Weighted cluster bounds for the spinless t–V model on a chain with four-rings, pentagons and five sites per cell at n = 1/2

Spinless fermions move on an infinite one-dimensional lattice with sites A, B, C, D and E in each cell. Each cell's bonds, with the far end's cell offset in brackets, are of four types:
  α: A–D, C–E
  β: A–E
  γ: B–C, B–D
  δ: B–D(1), C–B(1)
Coordination numbers are 2 for A and E, 4 for B, and 3 for C and D.

  H = Σ_bonds [−t T_ij + V q_i q_j],

with T_ij = c†_i c_j + h.c. and q_i = n_i − ½. Here t = 1 and V = 0.5. There are n = 1/2 fermions per site, or 5/2 per cell, and e is the ground-state energy per site. How well do clusters of 2 to 14 sites bound e from below?

Bounds are rounded outwards (lower ones down, upper ones up). Unless stated otherwise, gaps and percentages come from the printed numbers.

Single bonds. First write H as a sum of two-site operators h.
  α, 2 per cell (1 = A, 2 = D): h = −T_12 + 0.5 q_1 q_2. With N = 0 to 2 fermions the lowest levels are 0.125, −1.125 and 0.125.
  β, 1 per cell (1 = A, 2 = E): the same h as α.
  γ, 2 per cell (1 = B, 2 = C): the same h as α.
  δ, 2 per cell (1 = B, 2 = D): the same h as α.
The minima add, so e ≥ [2 × (−1.125) − 1.125 + 2 × (−1.125) + 2 × (−1.125)]/5 = −1.5750.

Upper bounds come from trial states. Uncorrelated sites, filled at random, have energy 0. A Hartree–Fock state with about equal densities on equivalent sites gives e ≤ −0.7621. Matrix-product states of bond dimension 16, 40 and 100 give e ≤ −0.7637, −0.7653 and −0.7656. A gap is the distance from a lower bound to −0.7656, relative to the energy 0.7656 gained over the uncorrelated sites.

Anderson's clusters. Averaging a ground state over the lattice's symmetries keeps its energy and gives equivalent terms equal means. The equivalent sites are A ~ E and C ~ D. So if a cluster operator h has the same total coefficient, for each type of term, as one cell of H − μ Σ q_i, then 5e = ⟨h⟩, which is at least the lowest level λ of h over all sectors of particle number. Each bound has its own best μ, and a cluster's means refer to a mixture of the lowest states of h with the right density. Several clusters (I, II, …) may share h, and then their λ add. In equal sharing, each of them counts once for every symmetric copy that it has per cell. The table gives the lower bound on e when each total is shared equally, and when the shares are optimized. Sites are named by position, so B1 is site B of cell 1.
row | sites | shape | bonds | largest sector | equal weights | optimized | gap | seconds
(a) | A0 B0 D0; A0 C0 E0; B0 C0 D1 | path; path; path | 1α 1γ; 1α 1β; 1γ 1δ | 3 | −1.1115 | −1.0948 | 43% | <0.1
(b) | A0 C0 E0; B0 C0 B1 | path; path | 1α 1β; 1γ 1δ | 3 | −1.1115 | −1.1115 | 45% | <0.1
(c) | A0 B0 C0 E0; B0 C0 B1 D1 | path; 4-ring | 1α 1β 1γ; 2γ 2δ | 6 | −1.0687 | −0.9467 | 24% | <0.1
(d) | B0 C0 E0 B1; A0 C0 D0 E0 | star; path | 1α 1γ 1δ; 2α 1β | 6 | −0.9614 | −0.9401 | 23% | <0.1
(e) | A0 B0 C0 E0 D1 | path | 1α 1β 1γ 1δ | 10 | −1.0441 | −1.0441 | 36% | <0.1
(f) | A0 B0 C0 E0 B1 | tree | 1α 1β 1γ 1δ | 10 | −0.9374 | −0.9374 | 22% | <0.1
(g) | A0 B0 C0 D0 E0 D1 | 5-ring, one dangling site | 2α 1β 2γ 1δ | 20 | −1.0028 | −1.0000 | 31% | <0.1
(h) | A0 B0 C0 D0 E0 B1 | 5-ring, one dangling site | 2α 1β 2γ 1δ | 20 | −1.0025 | −0.9115 | 19% | 0.1
(i) | A0 B0 C0 D0 E0 B1 D1 | 4-ring, 5-ring | 2α 1β 3γ 2δ | 35 | −0.8623 | −0.8276 | 8.1% | 0.2
(j) | B0 A1 B1 C1 D1 E1 B2 | 5-ring, two dangling sites | 2α 1β 2γ 2δ | 35 | −0.9012 | −0.8993 | 17% | <0.1
(k) | A0 B0 C0 D0 E0 A1 B1 D1 | 4-ring, 5-ring, one dangling site | 3α 1β 3γ 2δ | 70 | −0.8890 | −0.8170 | 6.7% | 0.2
(l) | B0 C0 A1 B1 C1 D1 E1 D2 | 4-ring, 5-ring, one dangling site | 2α 1β 3γ 3δ | 70 | −0.8885 | −0.8265 | 8.0% | 0.2
(m) | B0 C0 A1 B1 C1 D1 E1 B2 D2 | two 4-rings, 5-ring | 2α 1β 4γ 4δ | 126 | −0.8482 | −0.8050 | 5.1% | 0.2
(n) | A0 B0 C0 D0 E0 A1 B1 C1 D1 E1 | 4-ring, two 5-rings | 4α 2β 4γ 2δ | 252 | −0.8766 | −0.8085 | 5.6% | 0.3
(o) | B0 C0 E0 A1 B1 C1 D1 E1 B2 D2 | two 4-rings, 5-ring, one dangling site | 3α 1β 4γ 4δ | 252 | −0.8319 | −0.7967 | 4.1% | 0.7
(p) | A0 B0 C0 D0 E0 A1 B1 C1 D1 E1 B2 D2 | two 4-rings, two 5-rings | 4α 2β 5γ 4δ | 924 | −0.8249 | −0.7924 | 3.5% | 2
(q) | C0 A1 B1 C1 D1 E1 A2 B2 C2 D2 E2 D3 | 4-ring, two 5-rings, two dangling sites | 4α 2β 4γ 4δ | 924 | −0.8443 | −0.7984 | 4.3% | 1
(r) | B0 C0 A1 B1 C1 D1 E1 A2 B2 C2 D2 E2 B3 D3 | three 4-rings, two 5-rings | 4α 2β 6γ 6δ | 3432 | −0.8099 | −0.7835 | 2.3% | 5
With equal weights (e), (g), (h), (k), (l), (n) and (q) each lose to some smaller cluster. Optimized, (m) with 9 sites beats every equal-weight row.

Number the sites as listed, from 1. Row (a) has bonds α 13, γ 23 in I, α 23, β 13 in II and γ 12, δ 13 in III. Its optimized weights, at μ = 0, round to
  h on I = −0.67 T_13 − 0.5 T_23 + 0.33 q_1 q_3 + 0.25 q_2 q_3.
  h on II = −1.33 T_23 − T_13 + 0.67 q_2 q_3 + 0.5 q_1 q_3.
  h on III = −1.5 T_12 − 2 T_13 + 0.75 q_1 q_2 + q_1 q_3.
With 0, 1, 2, … fermions the lowest levels are about 0.14, −0.914, −0.914, 0.14 on I; 0.29, −1.822, −1.822, 0.29 on II; 0.44, −2.737, −2.737, 0.44 on III. The proved minima give e ≥ [−0.9145 − 1.8225 − 2.7370]/5 = −1.0948.

Row (d) has bonds α 23, γ 12, δ 24 in I and α 13 24, β 14 in II. Its optimized weights, at μ = 0, round to
  h on I = −1.51 T_23 − 2 T_12 − 2 T_24 + 0.45 q_2 q_3 + q_1 q_2 + q_2 q_4.
  h on II = −0.49(T_13 + T_24)/2 − T_14 + 0.55(q_1 q_3 + q_2 q_4)/2 + 0.5 q_1 q_4.
The levels are about 0.61, −3.451, −3.430, −3.451, 0.61 on I; 0.26, −1.17, −1.249, −1.17, 0.26 on II. The proved minima give e ≥ [−3.4513 − 1.2493]/5 ≥ −0.9402. Keeping more decimals of the minima gives −0.9401.

Row (h) has bonds α 14 35, β 15, γ 23 24, δ 36. Its optimized weights, at μ = 0.06, round to
  h = −0.51 T_14 − 1.49 T_35 − T_15 − 1.87 T_23 − 0.13 T_24 − 2 T_36 + 0.22 q_1 q_4 + 0.78 q_3 q_5 + 0.5 q_1 q_5 + 0.98 q_2 q_3 + 0.02 q_2 q_4 + q_3 q_6 − 0.07 q_1 − 0.05 q_5 + 0.36 q_2 − 0.42 q_6 − 0.17 q_3 + 0.05 q_4.
The levels are about 1.02, −3.24, −4.555, −4.558, −4.553, −3.30, 0.72. The proved minimum gives e ≥ −4.5584/5 ≥ −0.9117. A separate certificate, not shown, has less rounded coefficients, and its own minimum over all particle numbers gives −0.9115.

Row (m) has bonds α 36 57, β 37, γ 12 45 46 89, δ 16 24 49 58. In its certificate, at μ = −0.18, h is the sum over rows of the coefficient times the average of the operators.
operators | equal share | mean at equal shares (uncertified) | optimized coefficient, rounded
T_ij on γ bonds, total −2:
  T_12, T_89 | 1/2 | 0.73 | −0.46
  T_45, T_46 | 1/2 | 0.25 | −1.54
T_ij on δ bonds, total −2:
  T_16, T_58 | 1/2 | 0.29 | −1.22
  T_24, T_49 | 1/2 | 0.50 | −0.78
q_i q_j on γ bonds, total 1:
  q_1 q_2, q_8 q_9 | 1/2 | −0.15 | −0.01
  q_4 q_5, q_4 q_6 | 1/2 | −0.02 | 1.01
q_i q_j on δ bonds, total 1:
  q_1 q_6, q_5 q_8 | 1/2 | −0.03 | 0.4
  q_2 q_4, q_4 q_9 | 1/2 | −0.08 | 0.6
q_i on B, total 0.18:
  q_1, q_8 | 2/3 | −0.01 | −0.01
  q_4 | 1/3 | 0.01 | 0.19
q_i on C and D, total 0.36:
  q_2, q_9 | 1/2 | −0.01 | 0.15
  q_5, q_6 | 1/2 | 0.01 | 0.21
The terms that leave no choice add −2(T_36 + T_57)/2 − T_37 + (q_3 q_6 + q_5 q_7)/2 + 0.5 q_3 q_7 + 0.36(q_3 + q_7)/2.
The levels are about 0.42, −1.94, −3.17, −3.978, −4.024, −4.026, −3.68, −3.22, −1.03, 1.32. The proved minimum gives e ≥ −4.0263/5 ≥ −0.8053. A separate certificate with less rounded coefficients gives −0.8050. Equal weights let ⟨T_12⟩ exceed ⟨T_45⟩ by 0.48, and the optimum brings both to about 0.39.

Reweighting (m) gains 0.0432, or 52% of its gap at equal weights. By the unrounded bounds of separate runs, reweighting only T_ij gives 94% of that gain, only q_i q_j gives 59% and only q_i gives under 1%. Reweighting all but T_ij gives 60%, all but q_i q_j gives 96% and all but q_i gives 97%.

The gap 0.0394 of (m) splits among the terms of H by the difference of their uncertified means:
term | coefficient per site | mean in the bound | in the best trial state | part of the gap
T_ij on α bonds | −0.4 | 0.6537 | 0.6332 | 0.0082
T_ij on β bonds | −0.2 | 0.6076 | 0.6276 | −0.0040
T_ij on γ bonds | −0.4 | 0.3862 | 0.3856 | 0.0002
T_ij on δ bonds | −0.4 | 0.5193 | 0.4423 | 0.0308
q_i q_j on α bonds | 0.2 | −0.1176 | −0.1107 | 0.0014
q_i q_j on β bonds | 0.1 | −0.1043 | −0.1102 | −0.0006
q_i q_j on γ bonds | 0.2 | −0.0503 | −0.0501 | 0.00004
q_i q_j on δ bonds | 0.2 | −0.0790 | −0.0627 | 0.0033
These approximate parts add up to 0.0393.

Result: −0.7835 ≤ e ≤ −0.7656, a gap of 2.3%. The lower bound comes from row (r), by a separate certificate that is not shown.